Single positivity conditions for spinless fermions on an infinite sawtooth chain

The c are fermion operators, and n = c†c. The number of particles is free. H is the sum of h over all shifts of the site numbers by multiples of 2. Enclose the ground-state energy per cell, e₀, for
  (a) h = −5n₁ − 5n₂ + 2n₁n₂ + 4n₁n₃ + 4n₂n₃ + (c†₁c₂ − c†₁c₃ + c†₂c₃ + h.c.)
  (b) h = −4n₁ − 4n₂ + 4n₁n₂ + 2n₁n₃ + 2n₂n₃ + (c†₁c₂ − c†₁c₃ − c†₂c₃ + h.c.)

Bounds are rounded outwards (lower ones down, upper ones up). Percentages come from the rounded numbers as printed.

(a) H is unchanged by complex conjugation and shifts. Average the ground state over the group that these generate, and write ≃ between operators that then have equal means. Then h ≃ −5n₁ − 5n₂ + 2c†₁c₂ − 2c†₁c₃ + 2c†₂c₃ + 2n₁n₂ + 4n₁n₃ + 4n₂n₃. The aim is to write this as a constant plus positive multiples of operators P with ⟨P⟩ ≥ 0. Below, |A|² is A†A. The standard conditions D, Q and G are A†A for A made of cc, c†c† and c†c, while T1 and T2 are A†A + AA† for ccc and c†cc.

With inequalities on single sites and bonds, the operators are
  P₁ = n₁n₂ (D)
  P₂ = (1 − n₁)(1 − n₂) = 1 − n₁ − n₂ + n₁n₂ (Q)
  P₃ = |n₁(1 − n₂) + c†₁c₂|² = n₁ + n₂ − 2n₁n₂ + (c†₁c₂ + h.c.) ≃ n₁ + n₂ + 2c†₁c₂ − 2n₁n₂
  P₄ = n₁n₃ (D)
  P₅ = (1 − n₁)(1 − n₃) = 1 − n₁ − n₃ + n₁n₃ ≃ 1 − 2n₁ + n₁n₃ (Q)
  P₆ = |n₁(1 − n₃) − c†₁c₃|² = n₁ + n₃ − 2n₁n₃ − (c†₁c₃ + h.c.) ≃ 2n₁ − 2c†₁c₃ − 2n₁n₃
  P₇ = (1 − n₂)(1 − n₃) = 1 − n₂ − n₃ + n₂n₃ ≃ 1 − n₁ − n₂ + n₂n₃ (Q)
  P₈ = |n₂(1 − n₃) + c†₂c₃|² = n₂ + n₃ − 2n₂n₃ + (c†₂c₃ + h.c.) ≃ n₁ + n₂ + 2c†₂c₃ − 2n₂n₃
Then h ≃ 3P₁ + P₂ + P₃ + 5P₄ + P₅ + P₆ + 6P₇ + P₈ − 8, so e₀ ≥ −8.

Allowing triangles too, the new operators are
  P₉ = |3n₁(1 − n₂) + c†₁c₂|² = 9n₁ + n₂ − 10n₁n₂ + (3c†₁c₂ + h.c.) ≃ 9n₁ + n₂ + 6c†₁c₂ − 10n₁n₂
  P₁₀ = |5n₁(1 − n₂) + c†₁c₂|² = 25n₁ + n₂ − 26n₁n₂ + (5c†₁c₂ + h.c.) ≃ 25n₁ + n₂ + 10c†₁c₂ − 26n₁n₂
  P₁₁ = |n₂(1 − n₃) + 2c†₂c₃|² = n₂ + 4n₃ − 5n₂n₃ + (2c†₂c₃ + h.c.) ≃ 4n₁ + n₂ + 4c†₂c₃ − 5n₂n₃
  P₁₂ = |c₁ − c₂ − 2c₃|² = n₁ + n₂ + 4n₃ − (c†₁c₂ + 2c†₁c₃ − 2c†₂c₃ + h.c.) ≃ 5n₁ + n₂ − 2c†₁c₂ − 4c†₁c₃ + 4c†₂c₃
  P₁₃ = |c†₁ − 2c†₂ + c†₃|² = 6 − n₁ − 4n₂ − n₃ + (2c†₁c₂ − c†₁c₃ + 2c†₂c₃ + h.c.) ≃ 6 − 2n₁ − 4n₂ + 4c†₁c₂ − 2c†₁c₃ + 4c†₂c₃
  P₁₄ = n₁n₂n₃ + (1 − n₁)(1 − n₂)(1 − n₃) = 1 − n₁ − n₂ − n₃ + n₁n₂ + n₁n₃ + n₂n₃ ≃ 1 − 2n₁ − n₂ + n₁n₂ + n₁n₃ + n₂n₃ (T1)
Then 86h ≃ 18P₄ + 44P₆ + 19P₉ + 2P₁₀ + 14P₁₁ + 13P₁₂ + 16P₁₃ + 414P₁₄ − 510, so e₀ ≥ −255/43 ≥ −5.9303.

For an upper bound, take the state (unnormalized; a ket lists its sites' occupations, and its own creation operators stand in the order of those sites), repeated every four sites:
  2|1100⟩ − 7|1010⟩ + 3|1001⟩ + 2|0110⟩ − |0101⟩ on sites 4, 5, 6 and 7, with ⟨c†₅c₆⟩ = −14/67, ⟨c†₅c₇⟩ = 6/67, ⟨c†₆c₇⟩ = −23/67, ⟨n₅n₆⟩ = ⟨n₄n₅⟩ = 4/67, ⟨n₅n₇⟩ = 1/67, ⟨n₆n₇⟩ = 0, ⟨n₅⟩ = 9/67, ⟨n₆⟩ = 53/67, ⟨c†₄c₅⟩ = −17/67, ⟨n₇⟩ = 10/67, ⟨n₄⟩ = 62/67
The blocks are created one after another. Between two of them, hopping has mean 0, and densities are independent. For two cells, this gives 2·(−14/67) − 2·(6/67) + 2·(−23/67) + 2·(−17/67) = −120/67 from the hopping, 6·(4/67) + 4·(1/67) + 2·(10/67)·(62/67) + 4·(10/67)·(9/67) = 3476/4489 from the interaction and −5·(9/67) − 5·(53/67) − 5·(10/67) − 5·(62/67) = −10 from the site terms. So per cell ⟨h⟩ ≤ −5.5083.

Hence −5.9303 ≤ e₀ ≤ −5.5083, a gap of 47% of the energy that the trial state gains by hopping (0.896 per cell). A ring of 12 sites gives −5.667 (uncertified).

(b) Average as before. Then h ≃ −4n₁ − 4n₂ + 2c†₁c₂ − 2c†₁c₃ − 2c†₂c₃ + 4n₁n₂ + 2n₁n₃ + 2n₂n₃.

With inequalities on single sites and bonds, the operators are
  P₁ = n₁n₂ (D)
  P₂ = (1 − n₁)(1 − n₂) = 1 − n₁ − n₂ + n₁n₂ (Q)
  P₃ = |n₁(1 − n₂) + c†₁c₂|² = n₁ + n₂ − 2n₁n₂ + (c†₁c₂ + h.c.) ≃ n₁ + n₂ + 2c†₁c₂ − 2n₁n₂
  P₄ = n₁n₃ (D)
  P₅ = (1 − n₁)(1 − n₃) = 1 − n₁ − n₃ + n₁n₃ ≃ 1 − 2n₁ + n₁n₃ (Q)
  P₆ = |n₁(1 − n₃) − c†₁c₃|² = n₁ + n₃ − 2n₁n₃ − (c†₁c₃ + h.c.) ≃ 2n₁ − 2c†₁c₃ − 2n₁n₃
  P₇ = (1 − n₂)(1 − n₃) = 1 − n₂ − n₃ + n₂n₃ ≃ 1 − n₁ − n₂ + n₂n₃ (Q)
  P₈ = |n₂(1 − n₃) − c†₂c₃|² = n₂ + n₃ − 2n₂n₃ − (c†₂c₃ + h.c.) ≃ n₁ + n₂ − 2c†₂c₃ − 2n₂n₃
Then h ≃ 4P₁ + 2P₂ + P₃ + 3P₄ + P₅ + P₆ + 4P₇ + P₈ − 7, so e₀ ≥ −7.

Allowing triangles too, the new operators are
  P₉ = |c₁ + c₂ − c₃|² = n₁ + n₂ + n₃ + (c†₁c₂ − c†₁c₃ − c†₂c₃ + h.c.) ≃ 2n₁ + n₂ + 2c†₁c₂ − 2c†₁c₃ − 2c†₂c₃
  P₁₀ = |c†₁ − 2c†₂ − c†₃|² = 6 − n₁ − 4n₂ − n₃ + (2c†₁c₂ + c†₁c₃ − 2c†₂c₃ + h.c.) ≃ 6 − 2n₁ − 4n₂ + 4c†₁c₂ + 2c†₁c₃ − 4c†₂c₃
  P₁₁ = |2c₁ + c₂ − 2c₃|² = 4n₁ + n₂ + 4n₃ + (2c†₁c₂ − 4c†₁c₃ − 2c†₂c₃ + h.c.) ≃ 8n₁ + n₂ + 4c†₁c₂ − 8c†₁c₃ − 4c†₂c₃
  P₁₂ = n₁n₂n₃ + (1 − n₁)(1 − n₂)(1 − n₃) = 1 − n₁ − n₂ − n₃ + n₁n₂ + n₁n₃ + n₂n₃ ≃ 1 − 2n₁ − n₂ + n₁n₂ + n₁n₃ + n₂n₃ (T1)
Then 15h ≃ 30P₂ + 5P₉ + 2P₁₀ + 3P₁₁ + 30P₁₂ − 72, so e₀ ≥ −24/5 = −4.8.

For an upper bound, take the state, repeated every two sites:
  2|10⟩ − 5|01⟩ on sites 1 and 2, with ⟨c†₁c₂⟩ = −10/29, ⟨n₁n₂⟩ = 0, ⟨n₁⟩ = 4/29, ⟨n₂⟩ = 25/29
This gives 2·(−10/29) = −20/29 from the hopping, 2·(4/29)·(4/29) + 2·(25/29)·(4/29) = 8/29 from the interaction and −4·(4/29) − 4·(25/29) = −4 from the site terms. So ⟨h⟩ = −128/29 ≤ −4.4137.

Hence −4.8 ≤ e₀ ≤ −4.4137, a gap of 56% of the energy that the trial state gains by hopping (0.690). A ring of 12 sites gives −4.512.